CO₃²⁹⁺ as a chain of two pairs, lowest π state: a lower bound from the local energy of a combination of Slater functions

An electron moves around these fixed nuclei, with positions (x, y, z) in bohr:
  1: charge 6 at (0, 0, −2.86)
  2: charge 8 at (0, 0, −1.46)
  3: charge 8 at (0, 0, 0.64)
  4: charge 8 at (0, 0, 2.04)
E is the lowest level that is odd in x. In atomic units, without the constant repulsion between the nuclei, H = −∇²/2 + V, where V is the sum over the nuclei of −(charge)/(distance from the nucleus). The lowest such state is χ = x times a positive function, as it has no nodes beyond those that its symmetry forces. Since ∇²χ = 0, ∇²(χf) = χΔf, where Δf = ∇²f + 2∇χ·∇f/χ.
A variational calculation with many Gaussians gives E ≈ −19.01 (computed). The task is to prove a lower bound without a basis set.

Terms that are alike share a coefficient, and are written as sums:
  Σ is over all the nuclei
  Σ_B is over nucleus 2
  Σ_C is over nucleus 3
  Σ_D is over nucleus 4
  Σ_K is over the pair (1, 2), 1.4 apart
  Σ_L is over the pair (3, 4), 1.4 apart
  Σ_M is over the pair (2, 3), 2.1 apart
Inside a sum, a is the electron's distance from the first nucleus and b from the second. So |∇a| = 1 and Δa = 4/a, and c = ∇a·∇b is the cosine of the angle between the directions to the two nuclei. Also r² = x² + y² + z².

For a positive function P, which may have cusps but no kink across a surface, the local energy of φ = χP is
  W = Hφ/φ = V − ΔP/(2P).
For any state ψ of this symmetry, integration by parts gives ⟨ψ|H − W|ψ⟩ = ∫|∇ψ − ψ∇φ/φ|²/2 ≥ 0, so E ≥ inf W (Barta's inequality). If P is a linear combination of fixed functions, W ≥ a given bound is one linear constraint on the coefficients for each point, so the best bound comes from linear programs, and needs no integrals. Only a few constraints are active. Adding a multiple of f to P changes W at the rate ((V − W)f − Δf/2)/P. The sum of these rates, weighted by the active constraints' Lagrange multipliers, is the rate at which the best bound starts to change, so it gives the coefficient's sign. The exception is an f that outgrows P far away, as a negative coefficient would then make P negative. Limits are for ε → 0⁺. Where W diverges, the constraint is that its leading coefficient is not negative, and the rates are those of that coefficient. The rates use the printed coefficients. Multipliers and optimized values are only computed. The multipliers add up to 1, apart from those where W diverges, and negligible ones are left out. “Proved” means that P > 0 and W ≥ the bound were verified for all configurations by interval arithmetic on boxes, with 1/r as a coordinate far away, and with each pole bounded through its coefficient. Proved bounds are rounded down, and the gaps and their percentages come from the bounds and E as printed.

Far away, W tends to −k²/2 if P falls off as exp(−kr), so the bound can only approach E if k ≤ √(−2E) ≈ 6.17. Start with equal orbitals on all the nuclei, P = Σ(exp(−5.6a)). At a nucleus, W has a pole with coefficient 11.2/P minus the charge. For one nucleus of each kind:
  nucleus 1: P ≈ 1.000, coefficient 5.200
  nucleus 2: P ≈ 1.000, coefficient 3.200
  nucleus 3: P ≈ 1.000, coefficient 3.200
  nucleus 4: P ≈ 1.000, coefficient 3.200
No pole is negative, and E ≥ −26.9 is proved, which leaves a gap of 7.9 to the computed E. W is lowest at (0, 0, 1.33), 0.69 from nucleus 3, which is constraint (1).

Each new term comes from a scan of simple ones, with exponents and constants sized from the variational calculation. Every candidate in turn is added, with all the coefficients roughly optimized, and is set aside if that fails or makes them very large. One of the rest is picked by how close its bound comes to the computed E, with a penalty for a long formula. The other candidates shown are sampled afterwards, favouring those that gain, but leaving out any that beat it or nearly tie. Pairs of the candidates shown are tried too, though some may be skipped. A pair is kept only if it looks clearly better than those tried that include the term picked and have no tiny coefficient. The search also tries dropping a term that it added earlier. These tries are reported only when they are adopted.

Round 1. About 120 candidates are tried for a term βf, including these:
  f = Σ_K((a² − b²) exp(−15a)), Δf = Σ_K((−120a + 60b²/a + 225a² − 225b² + 60bc) exp(−15a)).
  f = Σ_M((b − a) exp(−5.6b)), Δf = Σ_M((−4/a + 4/b − 22.4(b − a)/b + 11.2(c − 1) + 31.36(b − a)) exp(−5.6b)).
  f = Σ_L(exp(−2.8a − 2.8b)/(a + b)), Δf = Σ_L((−11.2/(a(a + b)) − 11.2/(b(a + b)) + 15.68(1 + c)/(a + b) − 4/(a(a + b)²) − 4/(b(a + b)²) + 11.2(1 + c)/(a + b)² + 4(1 + c)/(a + b)³) exp(−2.8a − 2.8b)).
  f = Σ_K((a² − b²) exp(−10a)), Δf = Σ_K((−80a + 40b²/a + 100a² − 100b² + 40bc) exp(−10a)).
  f = Σ_L((a² − b²) exp(−10a)), Δf = Σ_L((−80a + 40b²/a + 100a² − 100b² + 40bc) exp(−10a)).
  f = Σ_C(a² exp(−5.6a)), Δf = Σ_C((10 − 44.8a + 31.36a²) exp(−5.6a)). It outgrows P far away, so β ≥ 0.
  f = Σ_B(exp(−15a)), Δf = Σ_B((225 − 60/a) exp(−15a)).
With all the coefficients optimized again:
  f | best β | bound
  Σ_K((a² − b²) exp(−15a)) | no gain (meaning under about 1% of what is left to gain)
  Σ_M((b − a) exp(−5.6b)) | −0.12 | −26.7
  Σ_L(exp(−2.8a − 2.8b)/(a + b)) | 0.13 | −26.0
  Σ_K((a² − b²) exp(−10a)) | no gain
  Σ_L((a² − b²) exp(−10a)) | 0.14 | −26.7
  Σ_C(a² exp(−5.6a)) | 5.0 | −24.5
  Σ_B(exp(−15a)) | no gain
Keep Σ_C(a² exp(−5.6a)), so that P = Σ(exp(−5.6a)) + β Σ_C(a² exp(−5.6a)).
With β = 5, E ≥ −24.6 is proved, which leaves a gap of 5.6.
At the optimum, the active constraints are:
  (1) (0, 0, −2.14), 0.68 from nucleus 2: multiplier 0.997
  (2) (0, 0, 1.46), 0.58 from nucleus 4: multiplier 0.003
One more step was tried here, but is left out, as it gained little or was not proved.

Round 2. So far k = 5.6. Try other values in P = Σ(exp(−ka)) + β Σ_C(a² exp(−ka)), optimizing the coefficients for each:
  k = 4.4: −23.5
  k = 4.9: −23.8
  k = 5.3: −24.1
  k = 5.6: −24.5
  k = 5.7: −24.8
  k = 6.1: −26.0
Keep k = 4.4, so that P = Σ(exp(−4.4a)) + β Σ_C(a² exp(−4.4a)).
With β = 1.9, E ≥ −23.6 is proved, which leaves a gap of 4.6.
At the optimum, the active constraints are:
  (1) (0, 0, 1.38), 0.66 from nucleus 4: multiplier 0.91
  (2) (0, 0, 0.9), 0.26 from nucleus 3: multiplier 0.09

Round 3. About 120 candidates are tried for a term γf, including these:
  f = Σ_M(b exp(−4.4a)), Δf = Σ_M((4/b − 17.6b/a + 19.36b − 8.8c) exp(−4.4a)).
  f = Σ_L((a − b) exp(−4.4a)), Δf = Σ_L((4/a − 17.6(a − b)/a − 4/b + 8.8(c − 1) + 19.36(a − b)) exp(−4.4a)).
  f = Σ_L(exp(−5a − 5b)), Δf = Σ_L((−20/a − 20/b + 50 + 50c) exp(−5a − 5b)).
  f = Σ_M((b − a) exp(−4.4b)), Δf = Σ_M((−4/a + 4/b − 17.6(b − a)/b + 8.8(c − 1) + 19.36(b − a)) exp(−4.4b)).
  f = Σ_M(exp(−4.4a − 2.2b)), Δf = Σ_M((−17.6/a − 8.8/b + 4.84(5 + 4c)) exp(−4.4a − 2.2b)).
With all the coefficients optimized again:
  f | rates at (1), (2) | weighted sum | best γ | bound
  Σ_M(b exp(−4.4a)) | −0.00016, −0.00083 | −0.00022 | no gain
  Σ_L((a − b) exp(−4.4a)) | 2.6, −1.3 | 2.2 | 0.25 | −23.1
  Σ_L(exp(−5a − 5b)) | 0.17, 0.070 | 0.16 | 14 | −22.0
  Σ_M((b − a) exp(−4.4b)) | 0.28, −15 | −1.1 | −0.11 | −23.5
  Σ_M(exp(−4.4a − 2.2b)) | −0.000090, −0.00097 | −0.00017 | no gain
Keep Σ_L(exp(−5a − 5b)), so that P = Σ(exp(−4.4a)) + β Σ_C(a² exp(−4.4a)) + γ Σ_L(exp(−5a − 5b)).
With γ = 10 and β = 0.9, E ≥ −22.1 is proved, which leaves a gap of 3.1.

Round 4. About 120 candidates are tried for a term δf, including these:
  f = Σ_K((a − b)² exp(−2.2a − 2.2b)), Δf = Σ_K((8(a − b)/a − 8.8(a − b)²/a − 8(a − b)/b − 8.8(a − b)²/b + 4(1 − c) + 9.68(1 + c)(a − b)²) exp(−2.2a − 2.2b)).
  f = Σ_K(exp(−4.4a)/(0.5 + b)), Δf = Σ_K((−17.6/(a(0.5 + b)) + 19.36/(0.5 + b) − 4/(b(0.5 + b)²) + 8.8c/(0.5 + b)² + 2/(0.5 + b)³) exp(−4.4a)).
  f = Σ_C(a exp(−4.4a)), Δf = Σ_C((4/a − 26.4 + 19.36a) exp(−4.4a)).
  f = Σ_D(a² exp(−4.4a)), Δf = Σ_D((10 − 35.2a + 19.36a²) exp(−4.4a)).
With all the coefficients optimized again:
  f | best δ | bound
  Σ_K((a − b)² exp(−2.2a − 2.2b)) | −2.7 | −20.98
  Σ_K(exp(−4.4a)/(0.5 + b)) | 0.95 | −21.14
  Σ_C(a exp(−4.4a)) | no gain
  Σ_D(a² exp(−4.4a)) | no gain
Keep Σ_K((a − b)² exp(−2.2a − 2.2b)), so that P = Σ(exp(−4.4a)) + β Σ_C(a² exp(−4.4a)) + γ Σ_L(exp(−5a − 5b)) + δ Σ_K((a − b)² exp(−2.2a − 2.2b)).
With δ = −2.7, γ = 40 and β = 1.2, E ≥ −21 is proved, which leaves a gap of 2.0.
At the optimum, the active constraints are:
  (1) (0, 0, −0.56), 0.90 from nucleus 2: multiplier 0.82
  (2) (0.27, 0, 0.7), 0.28 from nucleus 3: multiplier 0.12
  (3) (0, 0, −1.8), 0.34 from nucleus 2: multiplier 0.06

Round 5. About 120 candidates are tried for a term ηf, including these:
  f = r² exp(−4.4√(1 + r²)), Δf = (10 + 19.36r⁴/(1 + r²) + 4.4r⁴/((1 + r²)√(1 + r²)) − 39.6r²/√(1 + r²)) exp(−4.4√(1 + r²)).
  f = z exp(−4.4√(1 + r²))/(1 + r²), Δf = (−30.8z/((1 + r²)√(1 + r²)) − 14z/(1 + r²)² + 19.36r²z/(1 + r²)² + 22r²z/((1 + r²)²√(1 + r²)) + 8r²z/(1 + r²)³) exp(−4.4√(1 + r²)).
  f = r² exp(−4.4√(0.3 + r²)), Δf = (10 + 19.36r⁴/(0.3 + r²) + 4.4r⁴/((0.3 + r²)√(0.3 + r²)) − 39.6r²/√(0.3 + r²)) exp(−4.4√(0.3 + r²)).
With all the coefficients optimized again:
  f | rates at (1), (2), (3) | weighted sum | best η | bound
  r² exp(−4.4√(1 + r²)) | −0.12, −0.11, −0.031 | −0.11 | no gain
  z exp(−4.4√(1 + r²))/(1 + r²) | −1.3, −0.054, 0.0049 | −1.1 | −2.2 | −20.69
  r² exp(−4.4√(0.3 + r²)) | 0.95, −0.41, −0.071 | 0.73 | 0.17 | −20.89
Keep z exp(−4.4√(1 + r²))/(1 + r²), so that P = Σ(exp(−4.4a)) + β Σ_C(a² exp(−4.4a)) + γ Σ_L(exp(−5a − 5b)) + δ Σ_K((a − b)² exp(−2.2a − 2.2b)) + ηz exp(−4.4√(1 + r²))/(1 + r²).
With η = −2, δ = −2, γ = 70 and β = 1, E ≥ −20.73 is proved, which leaves a gap of 1.7.
At the optimum, the active constraints are:
  (1) (0.58, 0, 1.43), 0.84 from nucleus 4: multiplier 0.81
  (2) (0, 0, 0.33), 0.31 from nucleus 3: multiplier 0.19

Round 6. About 120 candidates are tried for a term ζf, including these:
  f = exp(−10√(0.3 + r²)), Δf = (100r²/(0.3 + r²) + 10r²/((0.3 + r²)√(0.3 + r²)) − 50/√(0.3 + r²)) exp(−10√(0.3 + r²)).
  f = Σ_L(exp(−2.2a − 2.2b)), Δf = Σ_L((−8.8/a − 8.8/b + 9.68(1 + c)) exp(−2.2a − 2.2b)).
  f = Σ_M(exp(−4.4b)/(0.5 + a)), Δf = Σ_M((−17.6/(b(0.5 + a)) + 19.36/(0.5 + a) − 4/(a(0.5 + a)²) + 8.8c/(0.5 + a)² + 2/(0.5 + a)³) exp(−4.4b)).
  f = Σ_M(exp(−3.52a − 0.88b)), Δf = Σ_M((−14.08/a − 3.52/b + 0.7744(17 + 8c)) exp(−3.52a − 0.88b)).
  f = Σ_K(b exp(−4.4a)), Δf = Σ_K((4/b − 17.6b/a + 19.36b − 8.8c) exp(−4.4a)).
  f = Σ_M(exp(−2.2a − 2.2b)), Δf = Σ_M((−8.8/a − 8.8/b + 9.68(1 + c)) exp(−2.2a − 2.2b)).
  f = Σ_M(exp(−0.88a − 3.52b)), Δf = Σ_M((−3.52/a − 14.08/b + 0.7744(17 + 8c)) exp(−0.88a − 3.52b)).
With all the coefficients optimized again:
  f | rates at (1), (2) | weighted sum | best ζ | bound
  exp(−10√(0.3 + r²)) | −0.000044, 0.045 | 0.0085 | 4.5 | −20.67
  Σ_L(exp(−2.2a − 2.2b)) | 1.5, −0.39 | 1.1 | 0.75 | −20.29
  Σ_M(exp(−4.4b)/(0.5 + a)) | −0.19, 1.9 | 0.21 | 1.5 | −20.62
  Σ_M(exp(−3.52a − 0.88b)) | −0.0014, −0.051 | −0.011 | no gain
  Σ_K(b exp(−4.4a)) | −0.0000020, −0.00011 | −0.000023 | no gain
  Σ_M(exp(−2.2a − 2.2b)) | −0.013, 0.015 | −0.0077 | no gain
  Σ_M(exp(−0.88a − 3.52b)) | −0.11, 0.99 | 0.099 | 2.1 | −20.66
Keep Σ_L(exp(−2.2a − 2.2b)), so that P = Σ(exp(−4.4a)) + β Σ_C(a² exp(−4.4a)) + γ Σ_L(exp(−5a − 5b)) + δ Σ_K((a − b)² exp(−2.2a − 2.2b)) + ηz exp(−4.4√(1 + r²))/(1 + r²) + ζ Σ_L(exp(−2.2a − 2.2b)).
With ζ = 0.7, η = −0.9, δ = −1.4, γ = 40 and β = 0.1, E ≥ −20.31 is proved, which leaves a gap of 1.3.

In all, P = Σ(exp(−4.4a)) + 0.1 Σ_C(a² exp(−4.4a)) + 40 Σ_L(exp(−5a − 5b)) − 1.4 Σ_K((a − b)² exp(−2.2a − 2.2b)) − 0.9z exp(−4.4√(1 + r²))/(1 + r²) + 0.7 Σ_L(exp(−2.2a − 2.2b))
gives E ≥ −20.31. The gap is 6.8% of the binding energy, −E.